LiH³⁺ at a bond length of 1.5 in a trap: a short moment bootstrap, with its complete proof

An electron moves around two fixed nuclei on the z axis: A, of charge 3, at z = −0.75, and B, of charge 1, at z = 0.75. Its distances are a from A, b from B and r from the origin. A harmonic trap of frequency 10 is centred on the origin. E is the ground-state energy. In atomic units, without the constant Coulomb energy between A and B,
  H = −∇²/2 + V, with V = −3/a − 1/b + 50r².
A large variational calculation gives a computed E, which guides the searches but is not used in the proofs. The task is to bound E from both sides without a basis set, by a proof that can be checked by hand.

Use the prolate spheroidal coordinates λ = 2(a + b)/3 and μ = 2(a − b)/3, and let p = λ² − μ², so that λ ≥ 1, −1 ≤ μ ≤ 1 and V = 225(−1 + λ² + μ²)/8 − 16λ/(3p) + 8μ/(3p). The lowest state is unique and has no nodes, so it is a function of λ and μ. With Δ = ∇²,
  |∇λ|² = 16(λ² − 1)/(9p), |∇μ|² = 16(1 − μ²)/(9p), ∇λ·∇μ = 0, Δλ = 32λ/(9p), Δμ = −32μ/(9p).

Let ψ be the lowest state, ⟨X⟩ the mean of X with weight |ψ|², and g = ∇ ln ψ. For any function f, ⟨f(H − E)⟩ = 0, which after integrating by parts reads
  ⟨f|g|²/2 + f(V − E) − Δf/4⟩ = 0.
For any vector field Y, integrating by parts gives
  ⟨Y·g + div Y/2⟩ = 0,
where div(h∇v) = ∇h·∇v + hΔv. Here Y and ∇f must stay bounded near the charges, have no jumps, and grow at most like a power, so that no boundary term is left. The bootstrap keeps a few of these identities, forgets that they come from a wave function, and allows any probability distribution of the configuration and of g that satisfies them. The bound is the lowest energy of any allowed distribution. An identity that this distribution already satisfies can't improve it alone. One that it violates may not either, if other distributions tie with it. To prove a bound, add the identities with multipliers, so that f and Y become sums. Completing the square in g gives
  ⟨f(V − E) − Δf/4 + div Y/2 − |Y|²/(2f)⟩ ≤ 0, provided that f ≥ 0.
So if the function in these brackets is nowhere negative with E₀ in place of E, then (E − E₀)⟨f⟩ ≥ 0, and E ≥ E₀. “Proved” means that this was verified rigorously for all configurations by Bernstein subdivision. Proved bounds are rounded outwards. Limits are for ε → 0⁺, and a vanishing probability can still add to a mean that is large there. The distributions are rounded, so they meet even the kept identities only to within about 3% of their terms.

Each round scans a list of 18 simple identities for single additions, taking each f with its matching Y. It also looks for groups, by adding all the identities up to some degree and, if they gain, dropping the least useful in turn. It sets aside additions that gain too little, are numerically doubtful, or would bring more than 6 new identities or 11 in all. Of the rest it keeps the one with the largest estimate of ln(old gap/new gap)/(n + 1), even if another has a better bound. Here n is the number of identities added, and the gap is to the computed E. Any other additions shown are picked afterwards, and only if their bounds are worse and don't nearly tie. The tests on the distributions also come afterwards, and play no part in the choice.

Start with (1) and (2):
  (1) f = 1: ⟨|g|²⟩/2 + 225⟨−1 + λ² + μ²⟩/8 − 16⟨λ/p⟩/3 + 8⟨μ/p⟩/3 − E = 0.
  (2) Y = ∇λ: ⟨∇λ·g⟩ + 16⟨λ/p⟩/9 = 0.
With f = 1 and Y = 6.3∇λ, E ≥ 5 is proved.
The allowed distribution with the lowest energy is about this one (computed), which no wave function has:
  probability 1 at λ = 1.082, μ = −0.04 (0.78 from A), with g = −6.3∇λ

Round 1. Some of the candidate identities, tested on this distribution with E = 5:
  (3) Y = μ∇μ: ⟨μ∇μ·g⟩ + 8⟨1/p⟩/9 − 8⟨μ²/p⟩/3 = 0.
    Here the left side is 0 + 0.760 − 0.004 ≈ 0.756.
  (4) Y = λ∇λ: ⟨λ∇λ·g⟩ + 8⟨λ²/p⟩/3 − 8⟨1/p⟩/9 = 0.
    Here the left side is −1.77 + 2.67 − 0.76 ≈ 0.14.
  (5) f = μ: ⟨μ|g|²⟩/2 + 8⟨μ/p⟩/9 − 16⟨λμ/p⟩/3 + 8⟨μ²/p⟩/3 + 225⟨μ(−1 + λ² + μ²)⟩/8 − E⟨μ⟩ = 0.
    Here the left side is −0.206 − 0.030 + 0.197 + 0.004 − 0.194 + 0.200 ≈ −0.029.
  (6) Y = μ∇λ: ⟨μ∇λ·g⟩ + 16⟨λμ/p⟩/9 = 0.
    Here the left side is 0.0654 − 0.0658 ≈ −0.0004.
Adding identities to those kept so far would give (computed):
  (3) and (4): E ≥ 6.9
  (3): E ≥ 6.0
  (4): E ≥ 5.7
  (5) and (6): no gain (meaning under about 1% of what is left to gain)
Keep (3) and (4). With f = 1 and Y = (0.8 + 5.3λ)∇λ + 1.6μ∇μ, E ≥ 6.8 is proved.
The allowed distribution with the lowest energy is about this one (computed), which no wave function has:
  probability 0.651 at λ = 1.151, μ = −0.05 (0.83 from A), with g = −6.9∇λ + 0.08∇μ
  probability 0.32 at λ = 1, μ = 0 (between A and B, in the midplane), with g = −6.1∇λ
  probability 0.029 at λ = 1.14, μ = −1 (on the axis, 0.11 from A), with g = −6.84∇λ + 1.6∇μ
  probability 0.61ε at λ = 1, μ = ε − 1 (at A), with g = −6.1∇λ + 1.6∇μ

Round 2. Some of the candidate identities, tested on this distribution with E = 6.8:
  (7) Y = λ²∇μ: ⟨λ²∇μ·g⟩ − 16⟨λ²μ/p⟩/9 = 0.
    Here the left side is 0.093 + 0.824 ≈ 0.917.
  (8) Y = ∇μ: ⟨∇μ·g⟩ − 16⟨μ/p⟩/9 = 0.
    Here the left side is 0.070 + 0.758 ≈ 0.828.
  (9) f = λ: ⟨λ|g|²⟩/2 − 8⟨λ/p⟩/9 − 16⟨λ²/p⟩/3 + 225⟨λ(−1 + λ² + μ²)⟩/8 + 8⟨λμ/p⟩/3 − E⟨λ⟩ = 0.
    Here the left side is 9.17 − 1.16 − 7.48 + 8.11 − 1.18 − 7.50 ≈ −0.04.
  (6) as above.
    Here the left side is 0.451 − 0.789 ≈ −0.338.
  (10) Y = μ²∇μ: ⟨μ²∇μ·g⟩ + 16⟨μ/p⟩/9 − 32⟨μ³/p⟩/9 = 0.
    Here the left side is 0.0002 − 0.76 + 1.43 ≈ 0.67.
Adding identities to those kept so far would give (computed):
  (7): E ≥ 7.11
  (8): E ≥ 7.17
  (9): no gain
  (6): no gain
  (10): E ≥ 7.80
Keep (10). The optimum is near f = 1 and Y = (0.674 + 5.38λ)∇λ + (3.05μ + 1.5μ²)∇μ.
The search goes on, and adds identities in one more round. A short proof is then sought for each round in turn, from the last back, and this is the latest round that gives one. The best bound proved along the way, by Bernstein subdivision, is E ≥ 9.17, with f = 1 + 0.78μ + 0.4μ² and Y = (0.466 + 5.47λ + 4.6λμ + 2.3μ²)∇λ + (0.72 + 5.47μ + 4.08μ²)∇μ.

For a short proof, settle for E₀ = 7.6. Try larger and larger scales for the multipliers, rounding them to whole numbers one at a time and optimizing the rest again. The shortest proof found has f = 12 and Y = (9 + 64λ)∇λ + (36μ + 18μ²)∇μ. Then
  Δf = 0
  div Y = −32(14 − 9λ − 18μ − 96λ² + 54μ² + 36μ³)/(9p)
  |Y|² = 16(9 + 64λ)²(λ² − 1)/(9p) + 16(1 − μ²)(36μ + 18μ²)²/(9p)
  U = f(V − E₀) − Δf/4 + div Y/2 = −(160(14 + 27λ − 36μ − 96λ² + 54μ² + 36μ³) + 27p(1429 − 1125λ² − 1125μ²))/(90p)
No term of f is negative, so it remains to show that 2fU ≥ |Y|². Multiply by D = 45(λ² − μ²), which is positive:
  2DU = −2240 − 4320λ + 5760μ − 23223λ² + 29943μ² − 5760μ³ + 30375λ⁴ − 30375μ⁴
  D|Y|² = −6480 − 92160λ − 321200λ² + 103680μ² + 92160λ³ + 103680μ³ + 327680λ⁴ − 77760μ⁴ − 103680μ⁵ − 25920μ⁶
  N = D(2fU − |Y|²) = −20400 + 40320λ + 69120μ + 42524λ² + 255636μ² − 92160λ³ − 172800μ³ + 36820λ⁴ − 286740μ⁴ + 103680μ⁵ + 25920μ⁶
Put λ = 1 + w and μ = 1 − 2v, with 0 ≤ v ≤ 1 and w ≥ 0. Then
  N = 1920 + 822096v − 3832w − 2230416v² − 13036w² − 1883520v³ + 55120w³ + 9927360v⁴ + 36820w⁴ − 8294400v⁵ + 1658880v⁶
    Its terms come closest to cancelling near v = 1, w = 0.22, so try simple squares, including some that are small there, and choose among them by linear programming:
    = 519768v²(1 − 2v)²(1 − v)² + 2(1 − v²)(23 + 25770v + 4200v²)(4 − 7v)² + 10(2 − 7w)²(29 + 100w) + 4v(1 − v²)(8 + 531v² + 2148v³) + 24 + 288w + 138v² + 754w² + 6120w³ + 598v⁴ + 36820w⁴
In the final forms, every term is a product of squares and of factors that are nonnegative in the allowed ranges, so N ≥ 0 everywhere, and E ≥ 7.6.

For an upper bound, try ψ = P exp(−S), with S = αλ and P a polynomial. With the parameters optimized (computed), a constant polynomial gives 12.67. Add up to three more terms, one at a time, for as long as each closes at least 5% of the gap to the computed E and leaves the working short.
For the first of them, 11 candidates are tried. The best, and a few of those that do clearly worse, would give:
  λ²μ²: 10.43
  μ²: 10.10
  μ⁴: 11.06
Keep μ².
The other 10 are tried for the next term, and are listed in the same way:
  λ: 10.10
  μ⁴: 9.71
  μ: 10.02
  λμ²: 10.10
  λ²: 10.10
Keep μ⁴.
The other nine are tried for the next term, and are listed in the same way:
  λμ²: 9.71
  μ³: 9.69
  μ: 9.64
Keep μ.

Take S = 20λ/3 and P = 9 − 17μ² + 10μ⁴ − μ. By the variational principle E ≤ ⟨WP² + |∇P|²/2⟩/⟨P²⟩, where ⟨X⟩ is now the mean of X with weight exp(−2S). Here
  W = V + ΔS/2 − |∇S|²/2 = 3200/(81p) − 225/8 + 176λ/(27p) + 8μ/(3p) − 3200λ²/(81p) + 225λ²/8 + 225μ²/8
  P² = 81 − 18μ − 305μ² + 34μ³ + 469μ⁴ − 20μ⁵ − 340μ⁶ + 100μ⁸
  |∇P|²/2 = 8(1 + 68μ + 1155μ² − 148μ³ − 3876μ⁴ + 80μ⁵ + 4320μ⁶ − 1600μ⁸)/(9p)
The volume element is proportional to λ² − μ², with μ from −1 to 1 and λ from 1 to ∞. Every integrand is then a polynomial times exp(−kλ), and the integrals Aₙ of λⁿ exp(−kλ) obey Aₙ = A₀ + nAₙ₋₁/k.
With the exact means, ⟨P²⟩ ≈ 44.826 and ⟨WP² + |∇P|²/2⟩ ≈ 432.60, which proves E ≤ 9.66.

Together, 7.6 ≤ E ≤ 9.66, a window of 2.06.